Two-electron density-matrix bounds for sextet CrB at 3.9 Å, (9e, 10o)

The bond is stretched from 1.93 to 3.9 Å. H is the Coulomb Hamiltonian of 9 electrons in the 10 natural orbitals of a ⁶B₂ CASSCF/cc-pVDZ solution, with 10 inner orbitals (6 a₁, 2 b₁, 2 b₂) kept full. This finite model is defined by its integrals in double precision, and its lower bounds say nothing about the continuum.

Orbitals (C2v labels; main atomic weights):
1 (a₁): B 2sσ
2 (b₂): π; Cr 3d 50%, B 2p 50%
3 (a₁): Cr 4sσ
4 (b₁): Cr 3dπ
5 (a₁): Cr 3dσ
6 (a₁), 7 (a₂): Cr 3dδ
8 (b₂): π*; Cr 3d 50%, B 2p 50%
9 (b₁): B 2pπ
10 (a₁): B 2pσ

The determinant Φ with occupations |2211111000⟩ and unpaired spins up lies at −1067.6117 hartree. E is H's lowest sextet eigenvalue, in millihartree (mEh) from there, and −E will be called the correlation energy. How closely does each positivity condition bound E, and what does it forbid?

Energy bounds are rounded outwards (lower ones down, upper ones up). The gaps and percentages that follow come from the printed numbers, and are rounded down where marked ≥.

⟨H⟩ is linear in the one- and two-electron density matrices (the moments), so its minimum under conditions that every state obeys is a lower bound, here certified in interval arithmetic. The minimizing moments are called the optimum. With annihilators a, occupations n = a†a and their total N, ⟨B†B⟩ ≥ 0 for any linear combination B of monomials aa (D), a†a† (Q) or a†a (G). For aaa (T1) or a†aa (T2), the three-electron terms cancel in ⟨B†B + BB†⟩ ≥ 0. T2′ is ⟨B†B + CC†⟩ ≥ 0, where C is of type a†aa and B adds single annihilators to it. The moments are averaged over the sextet (Ψ's below, too), and obey the sum rules ⟨S²⟩ = 35/4 and ⟨X(N − 9)⟩ = 0 for X = 1 or a†a. So the 9 electrons form 8 singlet and 28 triplet pairs, and the 11 holes 27/2 and 83/2. The 755 distinct moments fill blocks of these sizes.
operators | A₁ | A₂ | B₁ | B₂
D, Q, spin 0 | 22 | 9 | 12 | 12
D, Q, spin 1 | 12 | 9 | 12 | 12
G, spin 0 | 34 | 18 | 24 | 24
G, spin 1 | 34 | 18 | 24 | 24
T1, spin 1/2 | 93 | 73 | 82 | 82
T1, spin 3/2 | 24 | 32 | 32 | 32
T2, spin 1/2 | 284 | 220 | 248 | 248
T2, spin 3/2 | 117 | 105 | 114 | 114

H couples Φ by V = 99 mEh to a function with occupations |2111111100⟩ that lies Δ = 145 above it, so those two alone reach about Δ/2 − √(V² + Δ²/4) = −50. Full CI (1,230 ⁶B₂ functions) gives a state Ψ with the leading weights |2111111100⟩ 0.390, |2211111000⟩ 0.291, |2011111200⟩ 0.264, |0111111120⟩ 0.011, |0111111102⟩ 0.010, |0211111020⟩ 0.0083 and occupations 1.892, 1.028, 1.000, 1.000, 1.000, 1.000, 1.000, 0.972, 0.054, 0.053. With such a weight, Φ may lie well above the Hartree–Fock determinant, which would make relative gaps look smaller. Another sextet lies only about 16 mEh higher, so an optimum may resemble a mixture of states more than Ψ. Ψ proves E ≤ −302.79 and is numerically exact, so a lower bound's gap to that is its own slack. Among cheaper upper bounds, CISD (172 functions) gives −276, CISDT (642 functions) gives −290.9 and CISDTQ (1,114 functions) gives −302.79, with excitations counted by orbital occupations.

In the ladder, Pauli caps each spin orbital at one electron. An eigenvalue is the least value of a condition's mean square over B with coefficients of norm 1, and the last column has those below −10⁻⁵ of the next two conditions, at each optimum.
conditions | E ≥ | gap | gap over −E | seconds | eigenvalues
D | −6691 | 6388.21 | 2110% | 0.2 | Q −3.5, G −14
D+Pauli | −6168 | 5865.21 | 1937% | 0.3 | Q −1.0, G −6.4
DQ | −5295 | 4992.21 | 1649% | 0.4 | G −3.4, T1 −0.50
DG | −334.0 | 31.21 | 10% | 0.7 | Q −0.11, T1 −0.15
DQG | −320.23 | 17.44 | 5.8% | 0.8 | T1 −0.13, T2 −0.16
DQG+T1 | −314.13 | 11.34 | 3.7% | 1.9 | T2 −0.074, T2′ −0.089
DQG+T2 | −307.57 | 4.78 | 1.6% | 12 | T1 −0.0089, T2′ −0.0045
DQG+T1+T2 | −306.50 | 3.71 | 1.2% | 17 | T2′ −0.0045
DQG+T1+T2′ | −305.57 | 2.78 | 0.92% | 18 | –

D alone lets orbital 1 [B 2sσ] hold 4.42 electrons, and Pauli closes 8.2% of the D gap.

The D+Pauli optimum violates Q, for example on orbital 7 [Cr 3dδ]. For B = a†₇↑a†₇↓, B†B = (1−n₇↑)(1−n₇↓) = 1 − n₇↑ − n₇↓ + n₇↑n₇↓ has the rounded mean 0.000 in Ψ, but −1.000 in that optimum. In all, Q closes 15% of the D+Pauli gap. Imposing this inequality alone gains next to nothing.

The DQ optimum violates G, for example on orbitals 3 [Cr 4sσ] and 5 [Cr 3dσ]. For B = a†₅↑a₃↑, B†B = n₃↑(1−n₅↑) = n₃↑ − n₃↑n₅↑ has the mean 0.167 in Ψ, but −1.057 in that optimum. In all, G closes 99.7% of the DQ gap. Imposing this inequality alone gains next to nothing. All of G on these 2 orbitals gains next to nothing.

The DG optimum violates Q, for example on orbital 3 [Cr 4sσ]. For B = a†₃↑a†₃↓, B†B = (1−n₃↑)(1−n₃↓) = 1 − n₃↑ − n₃↓ + n₃↑n₃↓ has the mean 0.001 in Ψ, but −0.022 in that optimum. In all, Q closes 44% of the DG gap. Imposing this inequality alone gives E ≥ −333.7, or 2.2% of the gain from Q.

The DQG optimum violates T1, for example on orbitals 2 [π], 3 [Cr 4sσ] and 8 [π*]. Take B₁ = a₈↑a₃↑a₂↓ and B₂ = a₈↑a₃↓a₂↑ (braces are anticommutators).
rounded mean of | Ψ | DQG
{B₁†, B₁} = n₂↓n₃↑n₈↑ + (1−n₂↓)(1−n₃↑)(1−n₈↑) = 1 − n₂↓ − n₃↑ − n₈↑ + n₂↓n₃↑ + n₂↓n₈↑ + n₃↑n₈↑ | 0.069 | 0.076
{B₂†, B₂} = n₂↑n₃↓n₈↑ + (1−n₂↑)(1−n₃↓)(1−n₈↑) | 0.160 | 0.020
{B₁†, B₂} = [n₈↑ + (1−n₈↑)]a†₂↓a†₃↑a₃↓a₂↑ = a†₂↓a†₃↑a₃↓a₂↑ | −0.023 | 0.134
In the last column the cross term's size exceeds the Cauchy–Schwarz limit √(0.076×0.020) = 0.039. For B = B₁ − B₂, ⟨B†B + BB†⟩ = 0.076 + 0.020 − 2×0.134 = −0.172, against 0.275 in Ψ. In all, T1 closes 35% of the DQG gap. Imposing this 2×2 block alone gives E ≥ −320.18, or 0.8% of the gain from T1. All of T1 on these 3 orbitals gives E ≥ −320.14, or 1.5% of that gain.

The DQG optimum violates T2, for example on orbitals 2 [π], 3 [Cr 4sσ] and 8 [π*]. Take B₁ = a†₃↓a₈↑a₂↓ and B₂ = a†₃↑a₈↑a₂↑.
rounded mean of | Ψ | DQG
{B₁†, B₁} = n₂↓(1−n₃↓)n₈↑ + (1−n₂↓)n₃↓(1−n₈↑) = n₃↓ − n₂↓n₃↓ + n₂↓n₈↑ − n₃↓n₈↑ | 0.069 | 0.096
{B₂†, B₂} = n₂↑(1−n₃↑)n₈↑ + (1−n₂↑)n₃↑(1−n₈↑) | 0.160 | 0.040
{B₁†, B₂} = −[n₈↑ + (1−n₈↑)]a†₂↓a†₃↑a₃↓a₂↑ = −a†₂↓a†₃↑a₃↓a₂↑ | 0.023 | −0.134
In the last column the cross term's size exceeds the Cauchy–Schwarz limit √(0.096×0.040) = 0.062. For B = B₁ + B₂, ⟨B†B + BB†⟩ = 0.096 + 0.040 − 2×0.134 = −0.132, against 0.275 in Ψ. In all, T2 closes 73% of the DQG gap. Imposing this 2×2 block alone gives E ≥ −320.20, or 0.2% of the gain from T2. All of T2 on these 3 orbitals gives E ≥ −320.17, or 0.5% of that gain.

The DQG+T1 optimum violates T2, for example on orbitals 3 [Cr 4sσ], 7 [Cr 3dδ] and 10 [B 2pσ]. Take B₁ = a†₃↓a₇↑a₃↑ and B₂ = a†₁₀↓a₁₀↑a₇↑.
rounded mean of | Ψ | DQG+T1
{B₁†, B₁} = n₃↑(1−n₃↓)n₇↑ + (1−n₃↑)n₃↓(1−n₇↑) = n₃↓ − n₃↑n₃↓ + n₃↑n₇↑ − n₃↓n₇↑ | 0.666 | 0.617
{B₂†, B₂} = n₇↑n₁₀↑(1−n₁₀↓) + (1−n₇↑)(1−n₁₀↑)n₁₀↓ | 0.001 | −0.007
{B₁†, B₂} = −[n₇↑ + (1−n₇↑)]a†₃↑a†₁₀↓a₁₀↑a₃↓ = −a†₃↑a†₁₀↓a₁₀↑a₃↓ | 0.000 | 0.123
The last column's −0.007 for B₂ is already impossible, and the cross term makes it worse. For B = B₁ − 3B₂, ⟨B†B + BB†⟩ = 0.617 − 9×0.007 − 6×0.123 = −0.184, against 0.675 in Ψ. In all, T2 closes 67% of the DQG+T1 gap. Imposing this 2×2 block alone gains next to nothing. All of T2 on these 3 orbitals gives E ≥ −313.92, or 2.8% of the gain from T2.

T2′ closes 25% of the DQG+T1+T2 gap. Its eigenvalue −0.0045 at that optimum belongs to B = 0.69 a₁↑ + 0.23 n₁↓a₁↑ + 0.20 a†₁↓a₁₀↓a₁₀↑ + 0.19 a†₁↓a₉↓a₉↑ − 0.14 n₈↓a₁↑ + …

The optima's moments, here and above, are uncertified. In this selection, n with no arrow counts both spins, and S is an orbital's spin.
rounded mean of | Ψ | DQG+T1+T2′ | DQG+T1 | DQG | DQ
n₁ | 1.892 | 1.879 | 1.810 | 1.808 | 1.000
n₂ | 1.028 | 1.008 | 0.887 | 0.989 | 1.000
n₃ | 1.000 | 1.007 | 1.065 | 1.058 | 0.514
n₄ | 1.000 | 0.987 | 0.981 | 0.976 | 0.929
n₅ | 1.000 | 0.988 | 0.982 | 0.975 | 0.588
n₆ | 1.000 | 0.987 | 0.981 | 0.977 | 0.980
n₇ | 1.000 | 0.987 | 0.981 | 0.977 | 1.000
n₈ | 0.972 | 0.942 | 0.794 | 0.866 | 1.000
n₉ | 0.054 | 0.110 | 0.231 | 0.100 | 1.000
n₁₀ | 0.053 | 0.104 | 0.288 | 0.274 | 0.990
a†₈↑a†₈↓a₂↓a₂↑ | −0.293 | −0.273 | −0.143 | −0.239 | 0.000
a†₉↑a†₉↓a₁↓a₁↑ | −0.160 | −0.156 | −0.162 | −0.200 | 0.000
a†₁₀↑a†₁₀↓a₁↓a₁↑ | −0.155 | −0.152 | −0.159 | −0.173 | 0.000
S₄·S₆ | 0.250 | 0.243 | 0.240 | 0.239 | 0.000
S₃·S₅ | 0.250 | 0.244 | 0.228 | 0.230 | 0.985

So −305.57 ≤ E ≤ −302.79. CISD provably holds at least 276/320.23 ≥ 86.1% of the correlation energy by DQG, and 276/305.57 ≥ 90.3% by DQG+T1+T2′.